An acceptor in a cubic valence band

The Luttinger parameters are γ₁ = 1, γ₂ = 0.1 and γ₃ = 0.4. With spin-3/2 matrices J, in effective atomic units, H = 0.625p² − 0.1Σ_a p_a²J_a² − 0.4Σ_(a<b) p_ap_b(J_aJ_b + J_bJ_a) − 1/r. Enclose E, the lowest level with F_z = L_z + J_z ≡ 3/2 mod 4 and even parity, in the 3D continuum.

Bounds, including intermediate ones, are rounded outwards (lower ones down, upper ones up); even an exact value may get a small safety margin. Gaps and percentages come from the printed numbers.

The bands' inverse masses are 0.8 and 1.2 along [001], and 0.2 and 1.8 along [111]. The kinetic energy is ½p·Gp for a 12×12 matrix G, whose symmetric choice has eigenvalues −0.2325 (×4), 1.032 (×4), 2 (×2) and 2.4 (×2). The momenta commute, so −½iε_abc J_c + 0.4iε_abc J_c³ can be added to G_ab for free, which makes them 0.2 (×8), 2 (×2) and 3.2 (×2).

The kinetic energy is at least 0.0995p², and the sector's lowest Coulomb level has n = 1, so E ≥ −1/(2·0.199·1²) ≥ −2.5126. From above, the trial function e^(−λr) with nℓ, m, spin = 1s, 0, 3/2 has ⟨H⟩ = 0.5λ² − λ, and λ = 1 gives E ≤ −0.5.

To prove E ≥ ε, show that H − ε has no negative eigenvalue. For a share t of the kinetic energy, write H − ε = [t(p² + λ²)/2 − 1/r] + W. The bracket is diagonal in the Sturmians, which are Coulomb functions with the common exponent λ and ⟨1/r⟩ = 1. Its entries are tλn − 1, with n = radial nodes + ℓ + 1, so only the first few are negative. W is a sum of squares ‖Xψ‖². Projecting each Xψ on a few Sturmians can only lower it, and leaves a finite matrix (Bazley–Fox).

Take t = 0.19, λ = 3.6 and ε = −1.2313, so that W = ½p·(G − 0.19)p + 0.0001. Drop the last term, which is positive. Let c₁ to c₈ be ψ's coefficients on (nℓ, m, spin) = (1s, 0, 3/2), (2s, 0, 3/2), (3s, 0, 3/2), (3d, 2, −1/2), (3d, 1, 1/2), (3d, 0, 3/2), (3d, −1, −3/2), (3d, −2, −1/2). The bracket is nonnegative on all others, and on these it gives
  −0.316c₁² + 0.368c₂² + 1.052c₃² + 1.052c₄² + 1.052c₅² + 1.052c₆² + 1.052c₇² + 1.052c₈².
Projected on n ≤ 2, the term in p·(G − t)p adds
  1.094(c₁ − (√3/3)c₃ + 0.7128c₄ − 1.140c₅ + (20√6/243)c₆ − (20√3/81)c₈)²
  + 0.3624(c₄ − 0.03066c₅ + 1.322c₆ + 0.9197c₈)²
  + 0.3054(c₅ + 1.288c₆ − 1.531c₇ − 1.713c₈)²
  + 0.09316(c₆ − 0.6338c₇ − 0.5858c₈)²
  + 0.07455(c₇ + 1.338c₈)²
  + 0.07001(c₈)².
The sum has the diagonal 0.778, 0.368, 1.42, 1.97, 2.78, 2.33, 1.88, 2.69. Eliminating c₈ down to c₁ gives the pivots 2.69, 1.55, 2.10, 2.64, 1.48, 1.17, 0.368, 0.013. With no negative pivots, E ≥ −1.2313.

Now every square is projected on n ≤ N + 1 and ℓ ≤ max ℓ + 1. The upper bound is Rayleigh–Ritz's on n ≤ N, with its own λ, and both are checked in interval arithmetic.
N | max ℓ | functions | λ | t | lower | upper | gap/binding | seconds, given λ
1 | 0 | 1 | 3.5 | 0.194 | −1.21 | −0.50 | 0.85 | 0.2
2 | 1 | 2 | 3.5 | 0.19 | −1.20 | −0.50 | 0.83 | 0.1
3 | 2 | 8 | 3 | 0.198 | −0.927 | −0.773 | 0.18 | 0.2
5 | 4 | 29 | 3 | 0.19 | −0.868 | −0.823 | 0.054 | 0.2
7 | 5 | 59 | 3 | 0.18 | −0.856 | −0.829 | 0.032 | 0.2
10 | 6 | 156 | 4 | 0.1 | −0.8448 | −0.8383 | 0.0077 | 0.2
14 | 7 | 268 | 5 | 0.067 | −0.8423 | −0.8391 | 0.0038 | 0.4
20 | 8 | 640 | 6 | 0.046 | −0.84068 | −0.84006 | 7.4e-4 | 2
The binding energy obeys 0.84006 ≤ −E ≤ 0.84068, and relative gaps use its lower end. The earlier lower bounds fall short of the best upper one by 199% (G's least eigenvalue) and 47% (the worked projection).

Keeping only the lowest angular momenta, at N = 14 and the same λ, with t searched afresh:
max ℓ | its weight in ψ at N = 20 (uncertified) | lower | upper
0 | 0.7837 | −1.25 | −0.49
2 | 0.2001 | −0.894 | −0.797
4 | 0.0138 | −0.8485 | −0.8310

The best Ritz function's moments (uncertified), with the first trial's in brackets, are ⟨1/r⟩ ≈ 1.68 (1.00), ⟨r⟩ ≈ 0.965 (1.50), ⟨p²⟩ ≈ 4.36 (1.00), ⟨J_z⟩ ≈ 1.23 (1.50) and ⟨J_z²⟩ ≈ 1.85 (2.25).

Other levels, bounded the same way:
sector | level | lower | upper | level − E ≥ | ≤
F_z ≡ 1/2 mod 4, even | 1 | −0.8419 | −0.8392 | −0.0019 | 0.0015
F_z ≡ 3/2 mod 4, odd | 1 | −0.34471 | −0.34411 | 0.49535 | 0.49657
F_z ≡ 1/2 mod 4, odd | 1 | −0.34471 | −0.34411 | 0.49535 | 0.49657

Varying a factor on γ₂ and γ₃:
factor | binding at least | at most
0.3 | 0.51685 | 0.51705
0.6 | 0.57732 | 0.57758
0.9 | 0.73329 | 0.73419
1 | 0.84006 | 0.84068